Order of two Bloch levels at Γ in a rhombohedral lattice with space group R3̄c

A particle in the infinite continuum has H = −∇² + V, with

V = 2 C₁
C₁ = cos(4x − 3y + z) − cos(4x − y − z) − cos(3x − 4y + z) + cos(3x + y − z) + cos(x − 4y − z) − cos(x + 3y + z)

The coordinates are the phases bᵢ·r of the conventional cell's reciprocal basis, so ∇² = ∂x² + ∂x∂y + ∂y² + 0.75∂z², with energies in units of ħ²b₁²/2m. Reciprocal vectors G = (h, j, l) have integer entries with j + l − h divisible by 3, and |G|² = h² + hj + j² + 0.75l².

At Bloch vector k = (0, 0, 0), sector A is odd under (x, y, z) → (−x + y, y, z + π) and (−x, −x + y, −z + π). Sector B is even under (−x, −x + y, −z + π), and odd under (−x + y, y, z + π). Bound their lowest levels, E_A and E_B, and Δ = E_B − E_A.

Bounds are rounded outwards (lower ones down, upper ones up), and each term in a sum's upper bound is rounded up. Percentages and bounds on Δ come from the printed numbers.

Term by term V ≥ −(2×6) = −12, and subdividing the cell proves V ≥ v = −9.58.

Sector A has symmetrized waves of kinetic energy 1.75, 4.75, 6.75, …, of which four are needed.

function | kinetic energy t | mean square
f₁ = cos(x + z) + cos(y − z) + cos(x − y − z) | 1.75 | 3/2
f₂ = cos(3x − 2y + 2z) − cos(3x − y − 2z) − cos(2x − 3y + 2z) + cos(2x + y − 2z) + cos(x − 3y − 2z) − cos(x + 2y + 2z) | 10 | 3
f₃ = cos(5x − 4y) − cos(5x − y) − cos(4x − 5y) + cos(4x + y) + cos(x − 5y) − cos(x + 4y) | 21 | 3
f₄ = cos(5x − 3y + 2z) − cos(5x − 2y − 2z) − cos(3x − 5y + 2z) + cos(3x + 2y − 2z) + cos(2x − 5y − 2z) − cos(2x + 3y + 2z) | 22 | 3

C₁f₁ = (1/2) f₂ + (1/2) f₃ + (1/2) f₄
Vf₁ = f₂ + f₃ + f₄

So f₁ has energy θ = 1.75, and squared couplings (after normalization) w₂ = 1²×2 = 2, w₃ = 1²×2 = 2 and w₄ = 1²×2 = 2. W = V − v is nonnegative with mean 9.58 in f₁, so Cauchy–Schwarz gives W ≥ |Wf₁⟩⟨Wf₁|/⟨f₁, Wf₁⟩ (Aronszajn). This rank-one term lifts the lowest level of −∇² + v from −7.83 to at least E, for any E between that and the next level, −4.83, at which Σ w/(t + v − E) ≤ 9.58²/(E + 7.83) − 9.58. At E = −4.84 the left side is 2/5.26 + 2/16.26 + 2/17.26 ≤ 0.381 + 0.124 + 0.116 = 0.621 and the right is at least 21.114, so E_A ≥ −4.84. V averages 0 in f₂, so f₁ + u f₂ has energy (1.75 + 4 u + 20 u²)/(1 + 2 u²), and u = −0.12 gives E_A ≤ 1.52.

Sector B starts at t = 1.75, 3, 4.75, …, of which five are needed.

function | t | mean square
g₁ = sin(x + z) − sin(y − z) − sin(x − y − z) | 1.75 | 3/2
g₂ = sin(3x − 2y + 2z) + sin(3x − y − 2z) − sin(2x − 3y + 2z) − sin(2x + y − 2z) − sin(x − 3y − 2z) − sin(x + 2y + 2z) | 10 | 3
g₃ = sin(4x − 2y) − sin(2x − 4y) − sin(2x + 2y) | 12 | 3/2
g₄ = sin(5x − 4y) + sin(5x − y) − sin(4x − 5y) − sin(4x + y) − sin(x − 5y) − sin(x + 4y) | 21 | 3
g₅ = sin(5x − 3y + 2z) + sin(5x − 2y − 2z) − sin(3x − 5y + 2z) − sin(3x + 2y − 2z) − sin(2x − 5y − 2z) − sin(2x + 3y + 2z) | 22 | 3

C₁g₁ = (1/2) g₂ − g₃ − (1/2) g₄ + (1/2) g₅
Vg₁ = g₂ − 2 g₃ − g₄ + g₅

Here θ = 1.75, and w₂ = 1²×2 = 2, w₃ = 2² = 4, w₄ = 1²×2 = 2 and w₅ = 1²×2 = 2. Now W has mean 9.58, and E = −6.59 lies between −7.83 and −6.58. The sum is 2/7.01 + 4/9.01 + 2/18.01 + 2/19.01 ≤ 0.286 + 0.444 + 0.112 + 0.106 = 0.948, against 9.58²/1.24 − 9.58 ≥ 64.433, so E_B ≥ −6.59. V averages 0 in g₃, so g₁ + u g₃ has energy (1.75 − 4 u + 12 u²)/(1 + u²), and u = 0.19 gives E_B ≤ 1.38.

So far −8.11 ≤ Δ ≤ 6.22, which leaves the order open. Now let P project on a sector's n functions of least kinetic energy, listed above or not. Ritz's upper bound ignores the rest. Schur's lower bound keeps the couplings to them, but lowers V to −9.58 among them. Aronszajn's lowers W = V + 9.58 ≥ 0 to WP(PWP)⁻¹PW, and also bounds the second level, which Temple's inequality needs.

sector | n | Ritz (upper) | Schur | Aronszajn | Temple | (upper − best lower)/splitting | time
A | 1 | 1.75 | −4.84 | −4.84 | no bound | 1162% | 4 ms
A | 3 | 1.75 | −1.84 | −1.84 | no bound | 633% | 4 ms
A | 7 | 1.50 | 1.02 | 1.07 | −1.08 | 76% | 4 ms
A | 16 | 1.37 | 1.16 | 1.17 | 0.46 | 35% | 7 ms
A | 37 | 1.2608 | 1.2546 | 1.2548 | 1.1801 | 1.1% | 8 ms
A | 82 | 1.25608 | 1.25587 | 1.25587 | 1.25172 | 0.037% | 18 ms
A | 182 | 1.2559008 | 1.2558991 | 1.2558991 | 1.2558380 | 0.00030% | 80 ms
B | 1 | 1.75 | −6.59 | −6.59 | no bound | 1470% | 3 ms
B | 3 | 1.70 | −2.84 | −2.84 | no bound | 800% | 3 ms
B | 7 | 1.32 | −0.39 | −0.11 | no bound | 252% | 4 ms
B | 17 | 1.03 | 0.46 | 0.52 | no bound | 90% | 5 ms
B | 38 | 0.699 | 0.686 | 0.686 | −0.748 | 2.3% | 8 ms
B | 84 | 0.6897 | 0.6884 | 0.6884 | 0.4725 | 0.23% | 18 ms
B | 188 | 0.6885913 | 0.6885879 | 0.6885880 | 0.6874855 | 0.00058% | 58 ms

Hence −0.5673128 ≤ Δ ≤ −0.5673078, and B is lower. Among all the levels at this k (uncertified), E_A is band 10.

First-order perturbation theory gives Δ = 0, missing the splitting. Second order gives 1.75 − 2/8.25 − 2/19.25 − 2/20.25 ≈ 1.3049 for A, which is provably too high, by about 8.6% of |Δ|. For B it gives 1.75 − 2/8.25 − 4/10.25 − 2/19.25 − 2/20.25 ≈ 0.9147, which is provably too high, by about 40% of |Δ|.

Against E_B ≈ 0.689, at n = 7 the Ritz value, 1.320, is 0.631 too high and the Schur bound, −0.388, is 1.077 too low. The omitted part of the state has mean kinetic energy 18 and mean potential −2.4 (uncertified), where the bound assumes −9.58. Giving every omitted function the least of their kinetic energies, 12, makes the Schur bound −1.584, which multiplies its error by 2.1. Using the floor −12 instead makes the Schur bound −1.643, which multiplies its error by 2.2.